Exact dimer ground states of a spin-½ chain with two dimers per cell

Each cell n ∈ ℤ has spins aₙ, bₙ, cₙ and dₙ of length ½ (ħ = 1), in that order. With Tₙ = aₙ + bₙ and Uₙ = cₙ + dₙ,

H = D + λV, D = Σₙ [0.5 Tₙ² + 0.5 Uₙ²], V = Σₙ [cₙ·Tₙ₊₁ + dₙ·Tₙ₊₁ + aₙ·Uₙ + 2 aₙ₊₁·Uₙ].

Singlets on these dimers have energy 0. Bracket the range −λ₋ ≤ λ ≤ λ₊ in which no state is lower.

Bounds are rounded outwards (lower ones down, upper ones up). Percentages come from the printed bounds.

If C is a spin, or a sum of spins, outside a dimer of total spin T, and has length at most ℓ, then −r T²/2 ≤ C·T ≤ ℓ T²/2, with r = 1 for ℓ = ½ and ℓ + 1 otherwise, the triplet being the worst case. H ≥ 0 as long as each dimer's term in D pays for its terms in λV.

For λ > 0, the terms of V, grouped by dimer, obey (cₙ₋₁ + dₙ₋₁)·Tₙ ≥ −2 Tₙ²/2 and (aₙ + aₙ₊₁)·Uₙ + aₙ₊₁·Uₙ ≥ −(2 + 1) Uₙ²/2, so λ₊ ≥ 1/3.

Any state with ⟨λV⟩ < 0 wins once |λ| > ⟨D⟩/|⟨V⟩|. Trial states that gained little or nothing are left out. As a product state that repeats every cell, couple c₁ with a₂ to a singlet, so that ⟨c₁·a₂⟩ = −3/4; likewise d₁ with b₂. Per cell this has ⟨D⟩ = 3/2 and ⟨V⟩ = −3, so λ₊ ≤ 1/2. The best state of a finite run, with singlets elsewhere, gives λ₊ ≤ 0.4807 on a₁…b₂ (total spin 0). Sharing each term among its copies in a cluster, equally or optimally, gives these lower bounds on λ₊:

best cluster tried of each length | equal shares | optimized | short of 0.4807 by | time
c₁…d₂ | 0.3749 | 0.469 | 2.4% | 0.03 s
c₁…a₃ | 0.414 | 0.4721 | 1.8% | 0.03 s
a₁…d₂ | 0.247 | 0.4770 | 0.77% | 0.05 s
a₁…a₃ | 0.328 | 0.4775 | 0.67% | 0.05 s
a₁…b₃ | 0.398 | 0.4782 | 0.52% | 0.1 s
c₁…a₄ | 0.4319 | 0.4794 | 0.27% | 0.6 s
a₁…d₃ | 0.327 | 0.4796 | 0.23% | 3 s

So 0.4796 ≤ λ₊ ≤ 0.4807. The lower bound comes from the row a₁…d₃, and the upper from the finite run a₁…b₂, by separate certificates that are not printed.

For λ < 0, the terms of −V, grouped by dimer, obey −(cₙ₋₁ + dₙ₋₁)·Tₙ ≥ −Tₙ²/2 and −(aₙ + aₙ₊₁)·Uₙ − aₙ₊₁·Uₙ ≥ −(1 + 1/2) Uₙ²/2, so λ₋ ≥ 2/3. H is also the sum of the translates of

0.5 T₂² + 0.375 U₁² + 0.125 U₂² + λ[c₁·T₂ + d₁·T₂ + a₂·U₂ + 2 a₂·U₁],

which on c₁…d₂ first turns negative at |λ| = 5.7016 for total spin 0, 0.9254 for 1, 0.8750 for 2 and 0.8000 for 3, so λ₋ ≥ 0.8.

As a product state that repeats every cell, point a₁, b₁, c₁, d₁ up. Per cell this has ⟨D⟩ = 2 and ⟨V⟩ = 5/2, so λ₋ ≤ 4/5. So λ₋ = 4/5 exactly.